20 + 6 unequal charges on the sphere S² with the Coulomb repulsion 1/r

26 classical particles lie on the unit sphere in ℝ³: 20 of kind A with charge q = 1 and 6 of kind B with charge q = 2. A pair at chord distance r has the energy qq′ times 1/r. Enclose the lowest total energy E₀.

Bounds are rounded outwards (lower ones down, upper ones up). Unless stated otherwise, gaps come from the printed bounds, and shares of the gap are rounded so that they add up.

With t = x·y = 1 − r²/2, two unit charges have f(t) = 1/(2 − 2t)^(1/2). The zonal polynomials of S² are P₁ = t, P₂ = (3t² − 1)/2, P₃ = (5t³ − 3t)/2, P₄ = (35t⁴ − 30t² + 3)/8, … By the addition theorem, Σ_ij z_i z_j P_k(t_ij) ≥ 0 for any weights z.

First take z = q. Then any h = Σ c_k P_k ≤ f with c₁, c₂, … ≥ 0 gives E₀ ≥ [1024c₀ − 44h(1)]/2, as Σq = 32 and Σq² = 44. That is the Delsarte–Yudin problem for M = 256/11 ≈ 23.273 equal particles. If their low multipoles vanished, a particle's partners would have Σ t^j = M⟨t^j⟩ − 1, with the uniform average ⟨t^j⟩, that is −1, 6.7576, −1, 3.6545, −1, 2.3247, … The best h of degree m touches f at the nodes t of their Gauss or Radau rule, with weights w, and proves 22 Σ w f. The table skips some m, and uses the unrounded t and w.
m | t (w) | f(t) | lower bound
1 | −0.045 (22.27) | 0.6917 | 338.9
2 | −1 (5.53), 0.271 (16.74) | 0.5000, 0.8280 | 365.7
3 | −0.601 (10.99), 0.497 (11.28) | 0.5589, 0.9972 | 382.5
4 | −1 (2.42), −0.335 (11.19), 0.596 (8.67) | 0.5000, 0.6119, 1.113 | 389.43
5 | −0.794 (5.93), −0.080 (9.61), 0.663 (6.74) | 0.5280, 0.6805, 1.219 | 393.32
7 | −0.896 (3.06), −0.483 (6.32), 0.127 (7.4), 0.702 (5.49) | 0.5135, 0.5807, 0.7568, 1.295 | 395.02

A single h touches f at the same t for all pairs, whatever their charges. Instead give pairs of the kinds a and b their own h_ab = c_ab + Σ G_k[a, b] P_k ≤ f. If the matrices G_k are positive semidefinite, each multipole term T_k = ½ Σ_ij q_i q_j G_k[a_i, a_j] P_k(t_ij) is nonnegative, and E is a constant plus Σ_pairs qq′(f − h_ab) + Σ T_k. A certificate of degree 4, checked in interval arithmetic, is
h_AA = 0.85099 + 0.6015 P₁ + 0.3782 P₂ + 0.2125 P₃ + 0.0848 P₄
h_AB = 0.84619 + 0.5744 P₁ + 0.3426 P₂ + 0.1742 P₃ + 0.0598 P₄
h_BB = 0.83939 + 0.5486 P₁ + 0.3104 P₂ + 0.1434 P₃ + 0.0422 P₄
The G_k pass an exact positivity test, with determinants 4.8×10⁻⁵, 1.9×10⁻⁵, 0.00013, 2.5×10⁻⁶. The constant is qq′c_ab for each pair, less ½q² Σ_k G_k[a, a] for each particle:
E₀ ≥ 190 × 0.85099 + 240 × 0.84619 + 60 × 0.83939 − 10 × 1.277 − 12 × 1.0446 = 389.8319.

Semidefinite programs give the best certificates. The middle columns are the dual optimum's nearest shell with at least 0.05 partners, as t (partners), and are uncertified.
degree | A around A | A around B | B around B | lower bound | seconds
1 | −0.02 (19) | −0.054 (20) | −0.088 (5) | 339.0 | 0.07
2 | 0.304 (14.69) | 0.258 (14.28) | 0.209 (4.18) | 365.9 | 0.1
4 | 0.643 (7.82) | 0.576 (6.86) | 0.503 (2.66) | 389.90 | 0.1
6 | 0.754 (4.74) | 0.661 (5.28) | 0.556 (1.85) | 395.63 | 0.2
9 | 0.772 (3.41) | 0.688 (6.41) | 0.58 (0.13) | 396.477 | 0.4
15 | 0.775 (3.28) | 0.688 (6.55) | 0.065 (3.41) | 396.509 | 0.8
24 | 0.775 (3.28) | 0.688 (6.54) | 0.06 (3.45) | 396.510 | 1.5

The best of 800 numerical descents (point group C2) has its nearest pairs in these ranges (up to four in a row).
pairs | t (partners) | energy of all such pairs
A around A | 0.81 to 0.7 (4.3), 0.49 to 0.1 (5.4), 0.03 to −0.07 (1), −0.15 to −0.18 (1) | 164.346
A around B | 0.71 to 0.67 (3.67), 0.28 to 0.03 (6), −0.17 to −0.21 (1.67), −0.3 to −0.31 (1) | 182.082
B around B | 0.59 to 0.58 (2.33), 0.01 (0.67), −0.3 (0.67), −0.49 (0.67) | 50.273
So 396.510 ≤ E₀ ≤ 396.701. Relative to the correlation energy (the 93.30 saved over random positions), the gap is 1.8% with a single h of degree 7, and with matrices 62% at degree 1, 33% at 2, 7.3% at 4, 1.1% at 6, 0.24% at 9, 0.21% at 15 and 0.20% at 24.

From unrounded values, the last gap comes from f − h on AA pairs (33%), f − h on BB pairs (17%), T₉ (8%), T₁ (6%) and other terms, each no larger (36% in all). In the degree-24 certificate, the top eigenvectors of G₁, G₂, …, times the charges, weight a B 1.85, 1.71, 1.53, 1.31, 1.03, 0.67, 0.2 times as much as an A, against the charge ratio 2.